Four strictly correlated electrons in a dot of 16 squares

In the continuous plane, the density ρ is constant on unit squares, listed with their lowest corners: A (2,0) 0.2, B (3,0) 0.2, C (2,1) 0.3, D (3,1) 0.2, E (4,1) 0.1, F (0,2) 0.7, G (1,2) 0.4, H (2,2) 0.3, J (3,2) 0.2, K (2,3) 0.3, L (3,3) 0.2, M (4,3) 0.1, P (1,4) 0.3, Q (2,4) 0.2, R (3,4) 0.2, Y (4,4) 0.1. Pairs at distance d repel with w = 1/√(d² + 1). V is the least mean repulsion of any plan, a joint distribution of the 4 positions with density ρ.

Bounds on V are rounded outwards (lower ones down, upper ones up), and the constant κ is rounded up. Gaps come from the printed numbers.

With ∫rρ = (9.5, 10.8) and ∫r²ρ ≈ 63.867, the mean d² of a pair is at most (2/3)(63.867 − 206.89/4) ≈ 8.096, which would need a fixed centre of mass. As w is falling and convex in d², V ≥ 1.989.

A plan on cell centres becomes a continuous one, with the same distances, when all particles slide together across their cells. This one gives V ≤ 2.267:
probability | cells | d² | repulsion, rounded
0.1 | AFJK | 8, 5, 9, 9, 5, 2 | 0.3333 + 0.4082 + 0.3162 + 0.3162 + 0.4082 + 0.5774 = 2.3595
0.1 | AGJP | 5, 5, 17, 4, 4, 8 | 0.4082 + 0.4082 + 0.2357 + 0.4472 + 0.4472 + 0.3333 = 2.2798
0.1 | BFHQ | 13, 5, 17, 4, 8, 4 | 0.2673 + 0.4082 + 0.2357 + 0.4472 + 0.3333 + 0.4472 = 2.1389
0.1 | BFHR | 13, 5, 16, 4, 13, 5 | 0.2673 + 0.4082 + 0.2425 + 0.4472 + 0.2673 + 0.4082 = 2.0407
0.1 | CFKM | 5, 4, 8, 5, 17, 4 | 0.4082 + 0.4472 + 0.3333 + 0.4082 + 0.2357 + 0.4472 = 2.2798
0.1 | CFKY | 5, 4, 13, 5, 20, 5 | 0.4082 + 0.4472 + 0.2673 + 0.4082 + 0.2182 + 0.4082 = 2.1573
0.1 | CGLP | 2, 5, 10, 5, 4, 5 | 0.5774 + 0.4082 + 0.3015 + 0.4082 + 0.4472 + 0.4082 = 2.5507
0.1 | DFGR | 10, 5, 9, 1, 13, 8 | 0.3015 + 0.4082 + 0.3162 + 0.7071 + 0.2673 + 0.3333 = 2.3336
0.1 | DGLP | 5, 4, 13, 5, 4, 5 | 0.4082 + 0.4472 + 0.2673 + 0.4082 + 0.4472 + 0.4082 = 2.3863
0.1 | EFHQ | 17, 5, 13, 4, 8, 4 | 0.2357 + 0.4082 + 0.2673 + 0.4472 + 0.3333 + 0.4472 = 2.1389

For a lower bound, take any plan and round each coordinate up or down at random, independently and without bias, to a mesh of spacing h. That adds a variance of h²/6 on average, so if w″ ≤ κ the repulsion rises by at most κh²/6 for each pair and axis, or 2κh² in all. Here w″ peaks at d² = 1.5, and κ = 0.203 suffices. Whatever the plan, each cell's weight goes equally to its corners, giving node occupations m. So for any potential u on the nodes, the rounded plan costs at least the mesh bound, Σmu + min(repulsion − Σu), minimized over all their configurations. For h = 1, with an optimal u rounded:
y = 0, x = 2, 3, 4: m = 0.05, 0.1, 0.05; u = 0.171, 0.182, 0.092
y = 1, x = 2, 3, 4, 5: m = 0.125, 0.225, 0.125, 0.025; u = 0.449, 0.429, 0.268, 0.092
y = 2, x = 0, 1, 2, 3, 4, 5: m = 0.175, 0.275, 0.25, 0.25, 0.125, 0.025; u = 0.28, 0.54, 0.734, 0.683, 0.431, 0.182
y = 3, x = 0, 1, 2, 3, 4, 5: m = 0.175, 0.275, 0.25, 0.25, 0.125, 0.025; u = 0.302, 0.614, 0.8, 0.725, 0.461, 0.181
y = 4, x = 1, 2, 3, 4, 5: m = 0.075, 0.2, 0.225, 0.15, 0.05; u = 0.459, 0.595, 0.532, 0.327, 0.103
y = 5, x = 1, 2, 3, 4, 5: m = 0.075, 0.125, 0.1, 0.075, 0.025; u = 0.219, 0.302, 0.273, 0.159, 0
Rounded down, Σmu is 1.9158 and the minimum is 0.2088, with particles at (5, 1), (2, 2), (1, 3) and (3, 4).

Finer meshes, with upper bounds from sliding plans across cells of side h (the best of which stands for V in gap/V), give
h | nodes | mesh bound | 2κh², rounded up | V ≥ | V ≤ | gap/V | time
1 | 29 | 2.124 | 0.406 | 1.718 | 2.267 | 25% | 0.09 s
1/2 | 89 | 2.170 | 0.102 | 2.068 | 2.207 | 6.3% | 2 s

Averages over the finest plan (uncertified):
one electron in | the others' centre | nearest neighbour
A, around (2.5, 0.5) | (2.3, 3.3) | 2.2
B, around (3.5, 0.5) | (2.0, 3.2) | 2.3
C, around (2.5, 1.5) | (2.4, 3.2) | 2.0
D, around (3.5, 1.5) | (1.9, 3.2) | 2.1
E, around (4.5, 1.5) | (1.8, 2.8) | 2.3
F, around (0.5, 2.5) | (3.0, 2.8) | 2.0
G, around (1.5, 2.5) | (2.6, 2.7) | 1.9
H, around (2.5, 2.5) | (2.3, 2.7) | 1.9
J, around (3.5, 2.5) | (1.9, 2.7) | 2.0
K, around (2.5, 3.5) | (2.5, 2.5) | 2.0
L, around (3.5, 3.5) | (2.0, 2.4) | 2.1
M, around (4.5, 3.5) | (1.8, 2.7) | 2.2
P, around (1.5, 4.5) | (2.6, 2.2) | 2.2
Q, around (2.5, 4.5) | (2.3, 2.0) | 2.3
R, around (3.5, 4.5) | (1.9, 2.2) | 2.2
Y, around (4.5, 4.5) | (1.9, 2.4) | 2.4